Ising model on the triangular lattice, with J₁, J₄, J₅ and h

The infinite triangular lattice consists of the integer points (x, y), with metric R² = x² + xy + y². Each site has a spin σ = ±1, and H = Σ J σᵢσⱼ − Σ h σᵢ, counting each pair once, with couplings labelled by symmetry class.

class | R² | example | pairs per site
1 | 1 | (0,0) to (1,0) | 3
4 | 7 | (0,0) to (2,1) | 6
5 | 9 | (0,0) to (3,0) | 3

Bound the ground-state energy per site, E₀, for (J₁, J₄, J₅, h) = (2, 1, −1, 3), (3, 1, 1, 9), (−5, 1, 1, 1) and (8, −1, 1, 19).

With spatial averages M = ⟨σ⟩ and C = ⟨σᵢσⱼ⟩, the energy per site is E = 3J₁C₁ + 6J₄C₄ + 3J₅C₅ − hM. An inequality that holds in every state of a small cluster can be averaged over all the cluster's symmetry images. That makes it a linear constraint on these moments in any configuration, periodic or not. Below, a, b, c, … are the values on a cluster's sites, in order, and brackets give the classes of their pairs. Each step adds a constraint that the last optimum violates, and minimizes E again. The steps were picked from a wider search, with the final certificate known.

For (2, 1, −1, 3), E = −3M + 6C₁ + 6C₄ − 3C₅. Term by term, E ≥ −18 at the moments (M, C₁, C₄, C₅) = (1, −1, −1, 1).
On the pair a (0,0), b (2,1) [in class 4], L₁ = ⟨(1−a)(1−b)⟩ = 1 − 2M + C₄ ≥ 0. It was −2 at the last optimum; now linear programming gives E ≥ −15 at (0, −1, −1, 1).
On the equilateral triangle a (0,0), b (1,0), c (0,1) [all pairs in class 1], ⟨(a+b+c)²⟩ = 3 + 6C₁ ≥ 1, as the sum is odd, so L₂ = 1 + 3C₁ ≥ 0. It was −2; now E ≥ −11 at (0, −1/3, −1, 1).
On (3,0), (0,1), (1,3) [all pairs in class 4], (a+b+c)² ≥ 1 gives L₃ = 1 + 3C₄ ≥ 0. It was −2; now E ≥ −8 at (1/3, −1/3, −1/3, 1).
The certificate is E + 8 = (3/2)L₁ + 2L₂ + (3/2)L₃ + 3(1 − C₅), in which no term is negative. From above, a search of periodic cells suggests σ = −1 only where x − y ≡ 0 mod 3 (3-site √3×√3 cell). Per cell 6 of 9, 12 of 18 and 0 of 9 pairs are antiparallel, which matches the optimum, so E₀ = −8.
Relative to the ordering energy (a uniformly random configuration’s energy minus this one’s), 8, the gap went 125%, 88%, 38%, 0, and dropping one constraint reopens it to 25% (L₁), 50% (L₂) or 38% (L₃). For general couplings the multipliers are h/2 on L₁, J₁ on L₂, (12J₄ − h)/6 on L₃ and −3J₅ on (1 − C₅). Varying h alone, the proof holds for 0 ≤ h ≤ 12.

For (3, 1, 1, 9), E = −9M + 9C₁ + 6C₄ + 3C₅. With L₁ to L₃, E ≥ −11 at (1/3, −1/3, −1/3, −1).
On (0,0), (3,0), (0,3) [all pairs in class 5], (a+b+c)² ≥ 1 gives L₄ = 1 + 3C₅ ≥ 0. It was −2; now E ≥ −9 at (1/3, −1/3, −1/3, −1/3).
On the parallelogram a (0,−1), b (−1,0), c (2,0), d (1,1) [ab, cd in class 1; ac, ad, bd in 4; bc in 5], ⟨(a+b+c+d−1)²⟩ = 5 − 8M + 4C₁ + 6C₄ + 2C₅ ≥ 1, so L₅ = 2 − 4M + 2C₁ + 3C₄ + C₅ ≥ 0. It was −4/3; now E ≥ −7 at (1, −1/3, 1, −1/3).
On (0,0), (1,0) [in class 1], L₆ = ⟨(1−a)(1−b)⟩ = 1 − 2M + C₁ ≥ 0. It was −4/3; now E ≥ −19/3 at (1/3, −1/3, 1/9, −1/3).
On a (0,0), b (1,0), c (2,0), d (0,1), e (1,1), f (1,2) [ab, ad, bc, bd, be, ce, de, ef in 1; ae, cd, cf, df in a further class 2, with R² = 3; ac, bf in a further class 3, with R² = 4; af in 4], ⟨(a+b+c+d+e−f−1)²⟩ = 7 − 8M + 12C₁ − 2C₄ ≥ 1, so L₇ = 3 − 4M + 6C₁ − C₄ ≥ 0. It was −4/9; now E ≥ −25/4 at (1/4, −1/3, 0, −1/3).
On the rhombus a (0,0), b (1,0), c (0,1), d (1,1) [ab, ac, bc, bd, cd in 1; ad in 2], ⟨(a+b+c+d−1)²⟩ = 5 − 8M + 10C₁ + 2C₂ ≥ 1, so 2 − 4M + 5C₁ + C₂ ≥ 0. On the centred triangle a (0,0), b (3,0), c (1,1), d (0,3) [ac, bc, cd in 2; ab, ad, bd in 5], ⟨(a+b−c+d−1)²⟩ = 5 − 4M + 6C₅ − 6C₂ ≥ 1, so 2 − 2M + 3C₅ − 3C₂ ≥ 0. Adding these two with weights 3 and 1 cancels C₂ and leaves L₈ = 8 − 14M + 15C₁ + 3C₅ ≥ 0. It was −3/2; now E ≥ −43/7 at (1/7, −1/3, −1/7, −1/3).
The certificate is E + 43/7 = (55/42)L₂ + (11/42)L₄ + 2L₅ + (1/14)L₈. Take σ = −1 only where x − y ≡ 0, 2, 4 mod 7 (7-site cell). Per cell 14 of 21, 24 of 42 and 14 of 21 pairs are antiparallel, which matches the optimum, so E₀ = −43/7.
Relative to the ordering energy, 43/7, the gap went 79%, 47%, 14%, 3.1%, 1.7%, 0, and dropping one constraint reopens it to 16% (L₂), 8.5% (L₄), 20% (L₅) or 1.7% (L₈). As C₄ = −1/7 + (16/63)L₂ − (1/63)L₄ + (1/3)L₅ − (2/21)L₈, any configuration within ε of E₀ has −1/7 − (4/3)ε ≤ C₄ ≤ −1/7 + (32/165)ε.

For (−5, 1, 1, 1), E = −M − 15C₁ + 6C₄ + 3C₅. With L₁ to L₈, E ≥ −55/3 at (1/3, 1, −1/3, −1/3).
On the parallelogram a (1,1), b (−1,0), c (0,0), d (0,1) [bc, cd, da in 1; ab in 4], one of a ≠ b, b = c, c = d, d = a must fail. Their failure rates obey (1 + C₄)/2 + 3(1 − C₁)/2 ≥ 1, or L₉ = 2 − 3C₁ + C₄ ≥ 0. It was −4/3; now E ≥ −35/3 at (1/3, 5/9, −1/3, −1/3).
On a (2,−1), b (0,0), c (1,0), d (2,0), e (−1,1), f (0,1), g (0,2), k (1,2) [ac, ad, bc, be, bf, cd, cf, ef, fg, gk in 1; ab, ce, cg, df, dk, eg, fk in 2; af, bd, bg, ck, dg in 3; ae, ag, ak, bk, de, ek in 4], ⟨(2a+b−c+d+e−f+g+k−2)²⟩ = 15 − 20M − 4C₁ + 18C₄ ≥ 1, so L₁₀ = 7 − 10M − 2C₁ + 9C₄ ≥ 0. It was −4/9; now E ≥ −523/45 at (13/45, 5/9, −1/3, −1/3).
On a cluster of 10 sites, optimized weights (not listed), checked on all 2¹⁰ states, give L₁₁ = 19 − 4M − 27C₁ + 10C₄ + 2C₅ ≥ 0. It was −52/45; now E ≥ −34/3 at (0, 5/9, −1/3, −1/3).
The certificate is E + 34/3 = (1/4)L₃ + (5/6)L₄ + (11/4)L₉ + (1/4)L₁₁. Take σ = −1 only where y ≡ 0, 1, 2 mod 6 (6-site cell). Per cell 4 of 18, 24 of 36 and 12 of 18 pairs are antiparallel, which matches the optimum, so E₀ = −34/3.
Relative to the ordering energy, 34/3, the gap went 62%, 2.9%, 2.5%, 0, and dropping one constraint reopens it to 3.5% (L₃), 15% (L₄), 11% (L₉) or 2.5% (L₁₁). The simpler choice of σ = −1 only where y ≡ 0, 1 mod 5 (5-site cell) has moments (1/5, 7/15, −1/3, −1/15), so the certificate's nonzero terms are L₄ = 4/5, L₉ = 4/15 and L₁₁ = 32/15, and it lies (5/6)·(4/5) + (11/4)·(4/15) + (1/4)·(32/15) = 29/15 above the lower bound.

For (8, −1, 1, 19), E = −19M + 24C₁ − 6C₄ + 3C₅. With L₁ to L₁₁, E ≥ −33/2 at (1/2, 0, 1, −1/3).
On a (1,−1), b (0,0), c (1,0), d (3,0), e (0,1), f (1,1), g (2,1), k (0,2) [ab, ac, bc, be, ce, cf, dg, ef, ek, fg, fk in 1; ae, bf, cg, ck, df, gk in 2; af, bk, cd, eg in 3; ad, ag, ak, bg, de, dk in 4; bd in 5], ⟨(a+b+c−d+e+f−g+k−1)²⟩ = 9 − 8M + 18C₁ − 8C₄ − 2C₅ ≥ 1, so L₁₂ = 4 − 4M + 9C₁ − 4C₄ − C₅ ≥ 0. It was −5/3; now E ≥ −14 at (1/2, 0, 7/12, −1/3).
On the rhombus a (0,0), b (1,0), c (0,1), d (1,1) [ab, ac, bc, bd, cd in 1; ad in 2], ⟨(a+b+c+d−1)²⟩ = 5 − 8M + 10C₁ + 2C₂ ≥ 1, so 2 − 4M + 5C₁ + C₂ ≥ 0. On a (−1,−1), b (0,0), c (1,0), d (0,1) [bc, bd, cd in 1; ab in 2; ac, ad in 4], ⟨(b+c+d−a−1)²⟩ = 5 − 4M + 6C₁ − 4C₄ − 2C₂ ≥ 1, so 2 − 2M + 3C₁ − 2C₄ − C₂ ≥ 0. Adding these two cancels C₂ and leaves 4 − 6M + 8C₁ − 2C₄ ≥ 0, or L₁₃ = 2 − 3M + 4C₁ − C₄ ≥ 0. It was −1/12; now E ≥ −122/9 at (5/9, 1/9, 7/9, −1/3).
On a (1,−1), b (2,−1), c (0,0), d (1,0), e (2,0), f (0,1), g (1,1), k (2,1), l (0,2), m (1,2), add these lines, whose means follow the arrows:
  −(b + c + k + l) − 2(a + e + f + m) − 4(d + g) → −20M
  2(ad + dg + gm) + ab + ac + bd + be + cd + cf + de + df + eg + ek + fg + fl + gk + gl + km + lm → 22C₁
  −(ak + al + bl + bm + ck + cm) → −6C₄
Over 2¹⁰ states the least sum is −12, so L₁₄ = 6 − 10M + 11C₁ − 3C₄ ≥ 0. It was −2/3; now E ≥ −1202/91 at (23/91, −3/13, 85/273, −1/3).
On a cluster of 11 sites, optimized weights (not listed), checked on all 2¹¹ states, give L₁₅ = 28 − 40M + 51C₁ − 12C₄ + 9C₅ ≥ 0. It was −8/13; now E ≥ −13 at (1/4, −1/4, 1/4, −1/4).
The certificate is E + 13 = (1/28)L₈ + (9/56)L₁₂ + (3/7)L₁₄ + (19/56)L₁₅. Take σ = −1 only at (0,0), (3,0), (1,1), (0,2), (2,2), (2,3), with periods (4,0), (0,4) (16-site 4×4 cell). Per cell 30 of 48, 36 of 96 and 30 of 48 pairs are antiparallel, which matches the optimum, so E₀ = −13.
Relative to the ordering energy, 13, the gap went 27%, 7.7%, 4.3%, 1.6%, 0, and dropping one constraint reopens it to 1.1% (L₁₂), 1.8% (L₁₄) or 1.6% (L₁₅). Dropping just L₈ costs nothing. The simpler choice of σ = −1 only where x − y ≡ 0 mod 4 (4-site cell) has moments (1/2, 0, 1/3, 0), so the certificate's nonzero terms are L₈ = 1, L₁₂ = 2/3 and L₁₅ = 4, and it lies (1/28)·1 + (9/56)·(2/3) + (19/56)·4 = 3/2 above the lower bound.

The searches whose results were kept took 2 s.